Counting the levels of the Cornell potential for strangeonium

In the continuum in three dimensions, H = −2∇² + V(r), in GeV and GeV⁻¹, for two quarks of mass 0.5, with V(r) = −0.6/r + 0.2r. For E = 3.7, 3 and 2.3, limit the number N(ℓ) of levels below E with angular momentum ℓ, and the total Σ(2ℓ + 1)N(ℓ).

Limits and their constants are rounded outwards to the digits shown (lower ones down, upper ones up), before being turned into whole counts. The tables' limits and the percentages come from the printed numbers.

In t = ln r, N(ℓ) counts the levels of −d²/dt² − q below −λ², where λ = ℓ + ½ and q = r²(E − V)/2. At E = 3.7, q = 0.05r(6 + 37r − 2r²), which peaks at r ≈ 12 and vanishes at 18.7. As q ≤ 97.52 ≤ 10.5², only ℓ ≤ 9 can count (Hardy). Each nodal interval needs its own share of ∫q₊^p dt, where q₊ = max(q, 0) (Bargmann for p = 1, otherwise Glaser–Martin–Grosse–Thirring):
∫q₊ dt ≈ 111.101, times 1/2, gives N ≤ 55.56/λ
∫q₊² dt ≈ 7282.7, times 3/16, gives N ≤ 1366/λ³
∫q₊⁴ dt ≈ 4.7749×10⁷, times 945/8192, gives N ≤ 5509000/λ⁷
∫√q₊ dt ≈ 17.712, times 2/π, gives N ≤ 11.28, as V is monotonic (Calogero–Cohn)
Solvable wells in t, with y ∝ r^b, give both limits. Morse's c + A(2y − y²) has ⌈(√A − √(λ² − c))/|b| − ½⌉ levels. A negative count means none. Interval arithmetic proves:
(a) Aimed at ℓ = 0, y = (r/12)² allows q ≥ 95(2y − y²), so N ≥ ⌈4.373 − λ/2⌉.
(b) Aimed at ℓ = 0, y = (r/13)^(3/2) allows q ≤ 0.01 + 99(2y − y²), so N ≤ ⌈6.134 − 2√(λ² − 0.01)/3⌉.
The table has the three integral limits that depend on λ, which are to be rounded down, and the lettered ones, which are to be rounded up. Then come the range that all the limits prove, Calogero and Cohn's included, and the true N from a validated node count.
ℓ | p=1 | p=2 | p=4 | (a) | (b) | proved | N
0 | 111.2 | 11000 | 706000000 | 4.12 | 5.81 | 5–6 | 5
1 | 37.1 | 405 | 323000 | 3.62 | 5.14 | 4–6 | 5
2 | 22.3 | 87.5 | 9030 | 3.12 | 4.47 | 4–5 | 4
3 | 15.9 | 31.9 | 857 | 2.62 | 3.81 | 3–4 | 4
4 | 12.4 | 14.991 | 148 | 2.12 | 3.14 | 3–4 | 3
5 | 10.2 | 8.22 | 36.2 | 1.62 | 2.47 | 2–3 | 3
6 | 8.55 | 4.98 | 11.3 | 1.12 | 1.81 | 2 | 2
7 | 7.41 | 3.24 | 4.13 | 0.62 | 1.14 | 1–2 | 1
8 | 6.54 | 2.23 | 1.72 | 0.12 | 0.47 | 1 | 1
9 | 5.85 | 1.60 | 0.79 | −0.38 | −0.19 | 0 | 0
The total, 186, is bracketed by 5 + 12 + 20 + 21 + 27 + 22 + 26 + 15 + 17 = 165 and 6 + 18 + 25 + 28 + 36 + 33 + 26 + 30 + 17 = 219. For ℓ ≤ 9, Bargmann alone allows 1061, and all the integrals 477. Numerically, as λ rises from ½, N drops at λ ≈ 1.93, 3.74, 5.52, 7.28 and 9.01. These have Σλ ≈ 27.48 and Σλ³ ≈ 1345, which are 49% and 98% of their Lieb–Thirring limits, 55.56 and 1366.

At E = 3, q = 0.1r(3 + 15r − r²), which peaks at r ≈ 10 and vanishes at 15.2. As q ≤ 53.02 ≤ 7.5², only ℓ ≤ 6 can count. The integrals are about 60.780, 2161.8, 4186800 and 13.236, so N ≤ 30.39/λ, 405.4/λ³, 483000/λ⁷ and 8.43.
(a) Aimed at ℓ = 0, y = (r/10)² allows q ≥ −0.04 + 53(2y − y²), so N ≥ ⌈3.140 − √(λ² + 0.04)/2⌉.
(b) Aimed at ℓ = 0, y = (r/10)^(3/2) allows q ≤ 0.07 + 53(2y − y²), so N ≤ ⌈4.354 − 2√(λ² − 0.07)/3⌉.
ℓ | p=1 | p=2 | p=4 | (a) | (b) | proved | N
0 | 60.8 | 3250 | 61900000 | 2.87 | 4.08 | 3–5 | 4
1 | 20.3 | 121 | 28300 | 2.38 | 3.37 | 3–4 | 3
2 | 12.2 | 25.95 | 792 | 1.88 | 2.70 | 2–3 | 3
3 | 8.69 | 9.46 | 75.1 | 1.38 | 2.03 | 2–3 | 2
4 | 6.76 | 4.45 | 12.93 | 0.88 | 1.36 | 1–2 | 2
5 | 5.53 | 2.44 | 3.18 | 0.38 | 0.70 | 1 | 1
6 | 4.68 | 1.48 | 0.99 | −0.12 | 0.03 | 0 | 0
The total, 71, is bracketed by 3 + 9 + 10 + 14 + 9 + 11 = 56 and 5 + 12 + 15 + 21 + 18 + 11 = 82.

At E = 2.3, q = 0.05r(6 + 23r − 2r²), which peaks at r ≈ 7.8 and vanishes at 11.8. As q ≤ 24.86 ≤ 5.5², only ℓ ≤ 4 can count. The integrals are about 28.836, 479.00, 203600 and 9.2745, so N ≤ 14.42/λ, 89.82/λ³, 23490/λ⁷ and 5.91.
(a) Aimed at ℓ = 3, y = (r/7.8)² allows q ≥ −0.15 + 25(2y − y²), so N ≥ ⌈2.000 − √(λ² + 0.15)/2⌉.
(b) Aimed at ℓ = 0, y = (r/8.1)² allows q ≥ 24(2y − y²), so N ≥ ⌈1.949 − λ/2⌉.
(c) Aimed at ℓ = 0, y = (r/7.8)^(3/2) allows q ≤ 0.01 + 25(2y − y²), so N ≤ ⌈17/6 − 2√(λ² − 0.01)/3⌉.
ℓ | p=1 | p=2 | p=4 | (a) | (b) | (c) | proved | N
0 | 28.9 | 719 | 3010000 | 1.68 | 1.69 | 2.51 | 2–3 | 3
1 | 9.62 | 26.7 | 1380 | 1.22 | 1.19 | 1.84 | 2 | 2
2 | 5.77 | 5.75 | 38.5 | 0.73 | 0.69 | 1.17 | 1–2 | 1
3 | 4.12 | 2.10 | 3.66 | 0.23 | 0.19 | 0.51 | 1 | 1
4 | 3.21 | 0.99 | 0.63 | −0.26 | −0.31 | −0.16 | 0 | 0
The total, 21, is bracketed by 2 + 6 + 5 + 7 = 20 and 3 + 6 + 10 + 7 = 26.